The Neumann gap of a polyomino of 24 squares

· · · · · A · ·
· · · · · B · ·
· · C · D E · ·
· F G H I J · ·
· · · K · L · ·
· M N O P Q R S
T U · · V · · W
X · · · · · · ·

With ∂ψ/∂n = 0 on the boundary of these 24 unit squares, the continuum −∇² has λ₁ = 0. Bound λ₂. Does the Payne–Weinberger bound for convex regions survive?

Bounds are rounded outwards (lower ones down, upper ones up). Widths and ratios come from the printed bounds.

Let m be the mean of ψ on a square. Over adjacent pairs, Σ(m − m′)² ≤ ∫|∇ψ|², and the variance within the squares is at most ∫|∇ψ|²/π². Adding the variances between and within them gives 1/λ₂ ≤ 1/a + 1/π², where a is the gap of the squares' graph Laplacian.

Dropping DE and IJ leaves a tree. Join every pair of squares by its path. By Cauchy–Schwarz, 24/a is at most the largest total length of the paths through one link.

link | smaller side | sizes | each side's summed distances to it | total length
OP | ABEJLPQRSVW | 11, 13 | 31, 36 | 11×13 + 13×31 + 11×36 = 942
PQ | ABEJLQRSW | 9, 15 | 21, 50 | 9×15 + 15×21 + 9×50 = 900
KO | CDFGHIK | 7, 17 | 14, 57 | 7×17 + 17×14 + 7×57 = 756
HK | CDFGHI | 6, 18 | 8, 74 | 6×18 + 18×8 + 6×74 = 696
LQ | ABEJL | 5, 19 | 10, 71 | 5×19 + 19×10 + 5×71 = 640
NO | MNTUX | 5, 19 | 10, 63 | 5×19 + 19×10 + 5×63 = 600
JL | ABEJ | 4, 20 | 6, 90 | 4×20 + 20×6 + 4×90 = 560
MN | MTUX | 4, 20 | 6, 82 | 4×20 + 20×6 + 4×82 = 528
EJ | ABE | 3, 21 | 3, 110 | 3×21 + 21×3 + 3×110 = 456
MU | TUX | 3, 21 | 3, 102 | 3×21 + 21×3 + 3×102 = 432
GH | CFG | 3, 21 | 2, 95 | 3×21 + 21×2 + 3×95 = 390
QR | RSW | 3, 21 | 3, 80 | 3×21 + 21×3 + 3×80 = 366
BE | AB | 2, 22 | 1, 131 | 2×22 + 22×1 + 2×131 = 328
TU | TX | 2, 22 | 1, 123 | 2×22 + 22×1 + 2×123 = 312
RS | SW | 2, 22 | 1, 101 | 2×22 + 22×1 + 2×101 = 268
HI | DI | 2, 22 | 1, 97 | 2×22 + 22×1 + 2×97 = 260
AB | A | 1, 23 | 0, 153 | 23 + 153 = 176
TX | X | 1, 23 | 0, 145 | 23 + 145 = 168
SW | W | 1, 23 | 0, 123 | 23 + 123 = 146
DI | D | 1, 23 | 0, 119 | 23 + 119 = 142
CG | C | 1, 23 | 0, 117 | 23 + 117 = 140
FG | F | 1, 23 | 0, 117 | 23 + 117 = 140
PV | V | 1, 23 | 0, 79 | 23 + 79 = 102

So a ≥ 4/157 and λ₂ ≥ 0.0254. The full Laplacian has the diagonal (1, 2, 1, 2, 3, 1, 3, 3, 3, 3, 2, 2, 2, 2, 3, 3, 3, 2, 2, 2, 2, 1, 1, 1). With 0.0702 taken off it, the pivots are 0.930, 0.854, 0.930, 1.93, 1.24, 0.930, 0.779, 1.65, 1.59, 0.858, 0.747, 0.230, 1.93, 1.41, −2.23, 3.38, 4.52, 1.71, 1.34, 1.93, 0.669, 0.623, 0.181, 0.00017. Only O's is negative, so a > 0.0702 and λ₂ ≥ 0.0697. From above, try a bilinear ψ with these corner values:

  ·   ·   ·   ·   · −10 −10   ·   ·
  ·   ·   ·   ·   · −10 −10   ·   ·
  ·   ·  −4  −4  −7  −8  −8   ·   ·
  ·  −4  −4  −4  −5  −7  −7   ·   ·
  ·  −4  −4  −3  −3  −6  −6   ·   ·
  ·  17  14   5   1  −4  −6  −7  −8
 23  20  16   7   0  −2  −6  −8  −8
 23  22  20   ·  −1  −1   ·  −9  −9
 24  24   ·   ·   ·   ·   ·   ·   ·

Summed from A to X, ∫|∇ψ|² = (0 + 24 + 0 + 28 + 6 + 0 + 4 + 16 + 52 + 6 + 256 + 16 + 112 + 510 + 192 + 84 + 64 + 16 + 4 + 34 + 112 + 10 + 6 + 16)/6 = 784/3, ∫ψ² = (3600 + 2928 + 576 + 1654 + 2028 + 576 + 508 + 514 + 1018 + 1524 + 124 + 1096 + 10156 + 4224 + 474 + 96 + 760 + 1648 + 2164 + 17440 + 13744 + 40 + 2604 + 19468)/36 = 22241/9 and ∫ψ = −1/2. Without its mean, ψ gives λ₂ ≤ 0.106. On triangles of diameter h, Crouzeix–Raviart elements with Liu's correction, and conforming linear ones, give these lower and upper bounds:

h | edges | lower | upper | width/upper | time
1 | 167 | 0.079 | 0.106 | 25% | 10 ms
1/2 | 622 | 0.0855 | 0.0958 | 11% | 20 ms
1/4 | 2396 | 0.0882 | 0.0924 | 4.5% | 40 ms
1/8 | 9400 | 0.0894 | 0.0911 | 1.9% | 0.3 s (also bounding λ₃ to λ₆)

The farthest corners are 6 apart across and 8 in height. For a convex region, Payne and Weinberger would give λ₂ ≥ π²/100 ≥ 0.0986. Here that is false: it is 1.08 times the upper bound 0.0911.